Five strictly correlated electrons in a harmonic wire

On a continuous line, ρ is the density of oscillator levels of unit length, occupied by 2 in n = 0, 1 in n = 1 and 2 in n = 3. Pairs at distance d repel with w = 1/d − 1/√(d² + 16). V is the least mean repulsion of any plan, a joint distribution of the five positions with density ρ.

Bounds on the repulsion are rounded outwards (lower ones down, upper ones up), but the terms of a sum to the nearest. Gaps come from the printed numbers.

Let N(x) be the mean number to the left of x. For falling, convex w, Seidl's plan is optimal (Colombo, De Pascale and Di Marino): draw t uniformly from (0, 1), and put the electrons where N(x) = t, t + 1, t + 2, t + 3 and t + 4. It keeps the count in every interval as steady as whole numbers allow. Here the electrons' territories meet at x = −1.19, −0.39, 0.39 and 1.19.

To bound its energy, cut t into K equal slices. Since w is convex, a pair's mean repulsion in a slice is at least w at its mean distance (Jensen), and at most the chord of w there, drawn across all distances that the positions' ranges allow (w at the least, if they are unbounded). For K = 5, with the chords from unrounded positions:
t | ranges of the positions | mean positions | repulsion ≥ | ≤
0 to 0.2 | −∞ to −2.38, −1.19 to −0.95, −0.39 to −0.25, 0.39 to 0.53, 1.19 to 1.53 | −2.671, −1.064, −0.324, 0.461, 1.361 | 0.390 + 0.210 + 0.122 + 0.072 + 1.106 + 0.422 + 0.199 + 1.029 + 0.363 + 0.867 ≥ 4.78 | 5.37
0.2 to 0.4 | −2.38 to −2.08, −0.95 to −0.79, −0.25 to −0.09, 0.53 to 0.65, 1.53 to 1.82 | −2.22, −0.87, −0.17, 0.59, 1.68 | 0.504 + 0.265 + 0.151 + 0.077 + 1.182 + 0.450 + 0.181 + 1.070 + 0.314 + 0.676 ≥ 4.87 | 5.10
0.4 to 0.6 | −2.08 to −1.82, −0.79 to −0.65, −0.09 to 0.09, 0.65 to 0.79, 1.82 to 2.08 | −1.95, −0.72, 0.00, 0.72, 1.95 | 0.5741 + 0.2881 + 0.1666 + 0.0774 + 1.1428 + 0.4592 + 0.1666 + 1.1428 + 0.2881 + 0.5741 ≥ 4.87 | 5.09
0.6 to 0.8 | −1.82 to −1.53, −0.65 to −0.53, 0.09 to 0.25, 0.79 to 0.95, 2.08 to 2.38 | −1.68, −0.59, 0.17, 0.87, 2.22 | 0.676 + 0.314 + 0.181 + 0.077 + 1.070 + 0.450 + 0.151 + 1.182 + 0.265 + 0.504 ≥ 4.87 | 5.10
0.8 to 1 | −1.53 to −1.19, −0.53 to −0.39, 0.25 to 0.39, 0.95 to 1.19, 2.38 to ∞ | −1.361, −0.461, 0.324, 1.064, 2.671 | 0.867 + 0.363 + 0.199 + 0.072 + 1.029 + 0.422 + 0.122 + 1.106 + 0.210 + 0.390 ≥ 4.78 | 5.37

Averaging over the slices, with the last upper bound standing for V in gap/V:
K | V ≥ | V ≤ | gap/V | time
1 | 4.75 | no bound | – | 0.02 s
2 | 4.80 | 7.29 | 51% | 0.03 s
5 | 4.834 | 5.206 | 7.7% | 0.05 s
20 | 4.8452 | 4.8744 | 0.60% | 0.2 s
100 | 4.84636 | 4.84856 | 0.045% | 1 s
500 | 4.846475 | 4.846708 | 0.0048% | 5 s

The dual certificate is the Kantorovich potential u, whose slope at x is the leftward force from the other electrons when one is at x. With u(−∞) = 0, uncertified and from unrounded positions:
x | ρ | N(x) | the others | u′ | u
−3 | 0.095 | 0.022 | −1.2, −0.4, 0.4, 1.2 | 0.49 | 0.67
−2.5 | 0.43 | 0.140 | −1.0, −0.3, 0.5, 1.4 | 0.75 | 0.98
−2 | 0.79 | 0.459 | −0.7, 0.0, 0.7, 1.9 | 1.02 | 1.42
−1.5 | 0.59 | 0.821 | −0.5, 0.3, 1.0, 2.4 | 1.49 | 2.02
−1 | 0.97 | 1.154 | −2.5, −0.3, 0.5, 1.5 | 2.07 | 2.95
−0.5 | 1.6 | 1.840 | −1.5, 0.3, 1.0, 2.5 | 1.09 | 3.86
0 | 1.1 | 2.500 | −1.9, −0.7, 0.7, 1.9 | 0.00 | 3.88
0.5 | 1.6 | 3.160 | −2.5, −1.0, −0.3, 1.5 | −1.09 | 3.86
1 | 0.97 | 3.846 | −1.5, −0.5, 0.3, 2.5 | −2.07 | 2.95
1.5 | 0.59 | 4.179 | −2.4, −1.0, −0.3, 0.5 | −1.49 | 2.02
2 | 0.79 | 4.541 | −1.9, −0.7, 0.0, 0.7 | −1.02 | 1.42
2.5 | 0.43 | 4.860 | −1.4, −0.5, 0.3, 1.0 | −0.75 | 0.98
3 | 0.095 | 4.978 | −1.2, −0.4, 0.4, 1.2 | −0.49 | 0.67